Rydberg blockade on a 9-site fragment of the face-centred cubic lattice, at detuning Δ = 2

Among 9 atoms, the blockaded pairs are 1–2, 1–5, 2–3, 2–4, 2–5, 2–6, 3–6, 4–6, 5–7, 5–8, 5–9, 6–9, 7–9, 8–9. No such pair may be doubly excited. In units of half the Rabi frequency, H = −Σ σˣᵢ − Δk on the allowed configurations, where k counts excited atoms and Δ = 2. Bound the lowest energy E₀.

Bounds, including those on Hψ/ψ, ⟨k⟩ and the cliques' levels, are rounded outwards (lower ones down, upper ones up). Widths come from the printed bounds.

Keeping the blockade only inside the cliques {1}, {2,3,6}, {4}, {5,7,9}, {8} enlarges the space, which can only lower the energy. Each clique is then a superatom whose drive grows as √size, with lowest level −(2 + √(4 + 4×3))/2 = −3 and −(2 + √(4 + 4×1))/2 > −2.415, so E₀ ≥ −2×3 − 3×2.415 = −13.245.

Off-diagonal elements are ≤ 0, so E₀ ≥ min Hψ/ψ for any ψ > 0 (Barta). The N(k) configurations with k excitations leave at most F(k) atoms free to be excited. Take ψ = 1.48ᵏ. Then Hψ/ψ (last column) is lowest for an excited set that leaves the most free:
k | N | such a set | its free atoms | F | −k/1.48 − 2k − 1.48F ≥
0 | 1 | {} | {1…9} | 9 | −13.32
1 | 9 | {1} | {3,4,6,7,8,9} | 6 | −11.56
2 | 22 | {3,4} | {1,5,7,8,9} | 5 | −12.76
3 | 18 | {1,3,4} | {7,8,9} | 3 | −12.47
4 | 7 | {1,3,4,7} | {8} | 1 | −12.19
5 | 1 | {1,3,4,7,8} | {} | 0 | −13.38
So this ψ gives E₀ ≥ −13.38. From above, ψ = 3ᵏ weights the rows by N×9ᵏ ≈ 1, 81, 1782, 13,122, 45,927, 59,049. The unrounded weights give ⟨k⟩ ≥ 4.351, so E₀ ≤ −(2 + 2/3)⟨k⟩ ≤ −11.60.

Now let ψ be any function of k. Barta gives E₀ ≥ −12.58 if every ratio r(k) = ψ(k+1)/ψ(k) has F(k)r(k) ≤ 12.58 − 2k − k/r(k−1). Rounding each down:
  r(0) = 12.58/9 → 1.3977
  r(1) = (12.58 − 2 − 1/1.3977)/6 → 1.644
  r(2) = (12.58 − 4 − 2/1.644)/5 → 1.4726
  r(3) = (12.58 − 6 − 3/1.4726)/3 → 1.5142
  r(4) = (12.58 − 8 − 4/1.5142)/1 → 1.9383
and finally 12.58 − 10 − 5/1.9383 ≈ 0.00042 ≥ 0. This is a tridiagonal eigenproblem with squared off-diagonals (k+1)F(k) = 9, 12, 15, 12, 5. Rayleigh's upper bound replaces F(k) by its mean (k+1)N(k+1)/N(k), giving 9, 2²×22/9 ≈ 9.78, 3²×18/22 ≈ 7.36, 4²×7/18 ≈ 6.22, 5²×1/7 ≈ 3.57.

Or each excited atom brings its own factor:
atoms | neighbours | factor | true occupation ≈
1 | 1: {2,5} | 2.25 | 0.85
3, 4, 7, 8 | 3: {2,6} | 2.23 | 0.85
6, 9 | 6: {2,3,4,9} | 0.35 | 0.003
2, 5 | 2: {1,3,4,5,6} | 0.19 | 0.0001
Of the 58 configurations, none is worse than the first of these three:
  none excited, all free: −2.25 − 2×0.19 − 4×2.23 − 2×0.35 ≥ −12.250
  {1,3,4,7,8} excited, none free: −10 − 1/2.25 − 4/2.23 ≥ −12.239
  {1,6,7,8} excited, none free: −8 − 1/2.25 − 1/0.35 − 2/2.23 ≥ −12.199
So E₀ ≥ −12.250, against −13.38 with one factor.

Barta's and Rayleigh's bounds, each optimized separately, with parameters counted after symmetry and widths relative to the 2.088828 that driving provably gains below −10:
  ψ(k), from the two tridiagonal eigenvalues (5 parameters): [−12.5798, −11.6092], 46%
  a factor per excited atom (4 parameters): [−12.2377, −12.0879], 7.2%
  × a function of k (8 parameters): [−12.1398, −12.0881], 2.5%
  × a factor per free atom (10 parameters): [−12.0907, −12.0888], 0.091%
  × second-neighbour pair factors (16 parameters): [−12.088863, −12.088828], 0.0017%
  eigenvector (all 58 configurations): [−12.088829, −12.088828]

Eigenvectors also give E₀ ≥ −11.0453 at Δ = 1.75 and −13.1632 at 2.25. By concavity in Δ, the ground state's ⟨k⟩ lies between 4(12.088828 − 11.0453) = 4.174112 and 4(13.1632 − 12.088828) = 4.297488. So a measurement finds the one maximum independent set with probability ≥ ⟨k⟩ − 4 ≥ 0.174112 (numerically 0.44).